Gap of an XYZ ferromagnet at its factorizing field on the star lattice 3.12.12

Spins ½ sit on the star lattice 3.12.12 (each site has 2 triangle bonds and 1 linking bond). H sums a term h over the bonds: P + 3Q on triangle bonds and (1/2)P + (1/2)Q on linking bonds, where P projects on |↑↑⟩ − 2|↓↓⟩ and Q on the singlet. Bound the least nonzero level Δ in the limit of large tori.

All bounds are rounded outwards (lower ones down, upper ones up). The percentage width comes from the printed bounds.

In Pauli matrices, h = 1 − (19/20)XX′ − (11/20)YY′ − (1/2)ZZ′ − (3/20)(Z + Z′) on triangle bonds and h = 1/4 − (9/40)XX′ − (1/40)YY′ − (3/40)(Z + Z′) on linking bonds. The two uniform products of |↑⟩ ± (√2/2)|↓⟩ have zero energy, and overlap by 1/3 per site.

Upper bounds. Call one ground state's spin 0 and the orthogonal spin 1. Then h on triangle bonds gives 01 the energy 19/10 and 11 the energy 1/5, with amplitude −11/10 for 01 ↔ 10 and −√2/5 for 01 ↔ 11; h on linking bonds gives 01 the energy 9/20 and 11 the energy 1/10, with amplitude −1/20 for 01 ↔ 10 and −√2/10 for 01 ↔ 11. Waves of a few flips become orthogonal to both ground states on large tori. One flip spread evenly over all sites costs 2 × 4/5 + 1 × 2/5 = 2. The normalized uniform waves of one flip, two on triangle bonds and two on linking bonds have the matrix [[2,−2√2/5,−1/5], [−2√2/5,27/10,0], [−1/5,0,77/10]], whose lowest level gives Δ ≤ 1.68. Bloch waves of all configurations within 1, 2, 3, 4 moves of one flip (15, 41, 125, 389 per cell, 0.1 s) give 1.68, 1.14, 1.13, 1.12, and 14.4% of the best one's weight is on single flips. Allowing up to 5 moves gains nothing in the first 3 digits.

Lower bounds come from H² ≥ γH. In H², products of disjoint bonds are ≥ 0, and adjacent ones obey {h,h′} ≥ −c(h + h′), with c set by the worse parity sector of three spins:
linking then triangle, on ↓↑↑, ↑↓↑, ↑↑↓, ↓↓↓: h + h′ = [[9,−5,0,−8], [−5,35,−30,0], [0,−30,32,−4], [−8,0,−4,24]]/20, {h,h′} = [[20,−85,91,−52], [−85,150,−105,80], [91,−105,60,−92], [−52,80,−92,128]]/200, c = 0.3541 ≤ 0.355
triangle then triangle, on ↓↑↑, ↑↓↑, ↑↑↓, ↓↓↓: h + h′ = [[17,−15,0,−4], [−15,30,−15,0], [0,−15,17,−4], [−4,0,−4,16]]/10, {h,h′} = [[60,−255,241,−92], [−255,450,−255,120], [241,−255,60,−92], [−92,120,−92,128]]/100, c = 181/170
Also h ≤ h² ≤ 3h on triangle bonds and h² = (1/2)h on linking bonds. So the weakest bonds, the triangle ones, are left with γ = 1 − 2 × 181/170 − 2 × 0.355 ≈ −1.8, which proves nothing.

Knabe's argument squares the star of bonds at each site, which counts each adjacent pair once and each h² twice. The star of 3 has gap ≥ 0.435. Then the weakest bonds, the triangle ones, are left with γ = 0.435 + 0.435 − 3 ≈ −2.1, which proves nothing.
The triangles of bonds have gap 7/5. Square each instead, correct the count of h², and pay c for the adjacent pairs left over. Then the weakest bonds, the linking ones, are left with γ = 1/2 − 4 × 0.355 ≈ −0.92, which proves nothing.

A semidefinite program instead splits H² − γH, sharing out its nearby products and each P and Q among clusters so that every cluster's operator is ≥ 0:
clusters added | shapes so far | unknown weights | Δ ≥ | seconds
three connected sites | 2 | 6 | 0.225 | 0.02
a site with its neighbours and all their mutual bonds | 3 | 16 | 0.333 | 0.03
all connected sets of 4 | 5 | 28 | 0.334 | 0.07
all connected sets of 5 | 8 | 69 | 0.356 | 0.1
Without the products of disjoint bonds, the last row would give 0.327.

So 0.356 ≤ Δ ≤ 1.12, a width of 68% of the upper bound.